Hydrogen in a spherical cavity with a screening cloud: hypervirial bounds

In atomic units, H = −½∇² − 1/r + 0.75 − 0.0625r² acts in the 3D continuum region r < 2, with ψ = 0 at r = 2. The terms after the first two are the potential of a uniform cloud of charge −1 that fills the ball. Use moments of the density to locate E, the lowest level with ℓ = 2, and its force on the wall at r = R = 2, meaning −∂E/∂R at fixed potential. Levels are counted within that sector.

Bounds, including intermediate ones, are rounded outwards (lower ones down, upper ones up), and the e at which the search starts is rounded down. Gaps come from the printed numbers.

With r = 2x and e = 8E, u = r × (radial function) obeys −u″ + Qu = eu, where Q = 6/x² − 4/x + 6 − 2x². Let ∫u² dx = 1 and w = u′(1)². For g(0) = 0, the commutator with g∂ + ∂g gives ⟨Dg⟩ = g(1)w, where Dg = ½g‴ + 2(e − Q)g′ − Q′g. So
  g = x: w = 2e + 4⟨1/x⟩ − 12 + 8⟨x²⟩
  g = x²: w = 4e⟨x⟩ − 12⟨1/x⟩ + 12 − 24⟨x⟩ + 12⟨x³⟩
  g = x³: w = 6e⟨x²⟩ − 21 + 20⟨x⟩ − 36⟨x²⟩ + 16⟨x⁴⟩
  g = x⁴: w = 8e⟨x³⟩ − 24⟨x⟩ + 28⟨x²⟩ − 48⟨x³⟩ + 20⟨x⁵⟩
  g = x⁵: w = 10e⟨x⁴⟩ − 18⟨x²⟩ + 36⟨x³⟩ − 60⟨x⁴⟩ + 24⟨x⁶⟩
  g = x⁶: w = 12e⟨x⁵⟩ + 44⟨x⁴⟩ − 72⟨x⁵⟩ + 28⟨x⁷⟩
  g = x⁷: w = 14e⟨x⁶⟩ + 33⟨x⁴⟩ + 52⟨x⁵⟩ − 84⟨x⁶⟩ + 32⟨x⁸⟩
  g = x⁸: w = 16e⟨x⁷⟩ + 84⟨x⁵⟩ + 60⟨x⁶⟩ − 96⟨x⁷⟩ + 36⟨x⁹⟩
If Dg > 0 inside and g(1) ≤ 0, the two sides have opposite signs, so no level has that e. Dg is linear in e, so checking two energies excludes all between. The windows below are placed knowing the levels, from local-energy bounds.

The terms 0.75 − 0.0625r² are at least 0.5. Removing the wall at r = 2 lowers every level, to the Coulomb level n = 2 + 1 = 3, so E ≥ −1²/(2·3²) + 0.5 ≥ 0.4444. The search therefore starts at e = 3.

g = x − 3x² + 2x³ has g(1) = 0 and
  x·Dg = e(2x − 12x² + 12x³) + 40 − 90x + 112x² − 64x³ − 36x⁴ + 32x⁵.
At e = 3 that is 40 − 84x + 76x² − 28x³ − 36x⁴ + 32x⁵, whose coefficients of x^j(1 − x)^(5 − j) are 40, 116, 140, 96, 0, 0.
At e = 17 that is 40 − 56x − 92x² + 140x³ − 36x⁴ + 32x⁵, which stays above 0.34 on 0 < x < 1, coming closest near x = 0.68.
This excludes 3 ≤ e ≤ 17.

g = 3x + x² − 15x³ + 11x⁴ has g(1) = 0 and
  x·Dg = e(6x + 4x² − 90x³ + 88x⁴) + 291x − 588x² + 872x³ − 516x⁴ − 240x⁵ + 220x⁶.
At e = 17 that is 393x − 520x² − 658x³ + 980x⁴ − 240x⁵ + 220x⁶, which stays above 21x on 0 < x < 1, coming closest near x = 0.72.
At e = 21 that is 417x − 504x² − 1018x³ + 1332x⁴ − 240x⁵ + 220x⁶, which stays above 1.4x on 0 < x < 1, coming closest near x = 0.71.
This excludes 17 ≤ e ≤ 21.

g = 9x − 71x² + 261x³ − 455x⁴ + 361x⁵ − 105x⁶ has g(1) = 0 and
  x·Dg = e(18x − 284x² + 1566x³ − 3640x⁴ + 3610x⁵ − 1260x⁶) + 888 − 6441x + 17844x² − 28562x³ + 33984x⁴ − 22104x⁵ − 1540x⁶ + 8664x⁷ − 2940x⁸.
At e = 21 that is 888 − 6063x + 11880x² + 4324x³ − 42456x⁴ + 53706x⁵ − 28000x⁶ + 8664x⁷ − 2940x⁸, which stays above 0.96 on 0 < x < 1, coming closest near x = 0.40.
At e = 27 that is 888 − 5955x + 10176x² + 13720x³ − 64296x⁴ + 75366x⁵ − 35560x⁶ + 8664x⁷ − 2940x⁸, which stays above 0.62 on 0 < x < 1, coming closest near x = 0.67.
This excludes 21 ≤ e ≤ 27.

g = 3x − 48x² + 343x³ − 1301x⁴ + 2693x⁵ − 3035x⁶ + 1747x⁷ − 402x⁸ has g(1) = 0 and
  x·Dg = e(6x − 192x² + 2058x³ − 10408x⁴ + 26930x⁵ − 36420x⁶ + 24458x⁷ − 6432x⁸) + 588 − 7815x + 39236x² − 97226x³ + 158820x⁴ − 231981x⁵ + 249576x⁶ − 106236x⁷ − 46388x⁸ + 55904x⁹ − 14472x¹⁰.
At e = 44 that is 588 − 7551x + 30788x² − 6674x³ − 299132x⁴ + 952939x⁵ − 1352904x⁶ + 969916x⁷ − 329396x⁸ + 55904x⁹ − 14472x¹⁰, which stays above 3 on 0 < x < 1, coming closest near x = 0.76.
At e = 53 that is 588 − 7497x + 29060x² + 11848x³ − 392804x⁴ + 1195309x⁵ − 1680684x⁶ + 1190038x⁷ − 387284x⁸ + 55904x⁹ − 14472x¹⁰, which stays above 1.6 on 0 < x < 1, coming closest near x = 0.82.
This excludes 44 ≤ e ≤ 53.

Local-energy bounds show that the lowest level is the only one between e = 27 and 44, with the next Δ ≈ 48.0 higher. For each degree of g, linear programs extend chains of excluded windows inwards from those two values until the steps become small, each aimed part of the way to the known level and checked exactly. On what is left, any g with g(1) = 1 puts w between the extremes of Dg.
degree | new windows | e ≥ | e ≤ | gap/Δ | w ≥ | w ≤ | seconds
4 | 0 | 27 | 44 | 0.35 | 51 | 87 | 0.06
6 | 2 | 27 | 44 | 0.35 | 53 | 87 | 0.1
8 | 9 | 30.8 | 32.7 | 0.040 | 59.6 | 63.5 | 0.3
10 | 12 | 31.69 | 31.87 | 0.0038 | 61.47 | 61.80 | 0.4
12 | 14 | 31.7587 | 31.7677 | 1.9e-4 | 61.590 | 61.608 | 0.6
14 | 16 | 31.76401 | 31.76437 | 7.5e-6 | 61.60045 | 61.60116 | 0.9
The best of these give 3.970501 ≤ E ≤ 3.970547, and the force w/(2R³) = w/16 lies between 3.850028 and 3.850073.

The eigenfunction has e ≈ 31.76, ⟨1/x⟩ ≈ 1.660, ⟨x⟩ ≈ 0.6397 and ⟨x²⟩ ≈ 0.4292 (uncertified), so the first relation reads w ≈ 63.52 + 6.64 − 12.00 + 3.43 ≈ 61.6.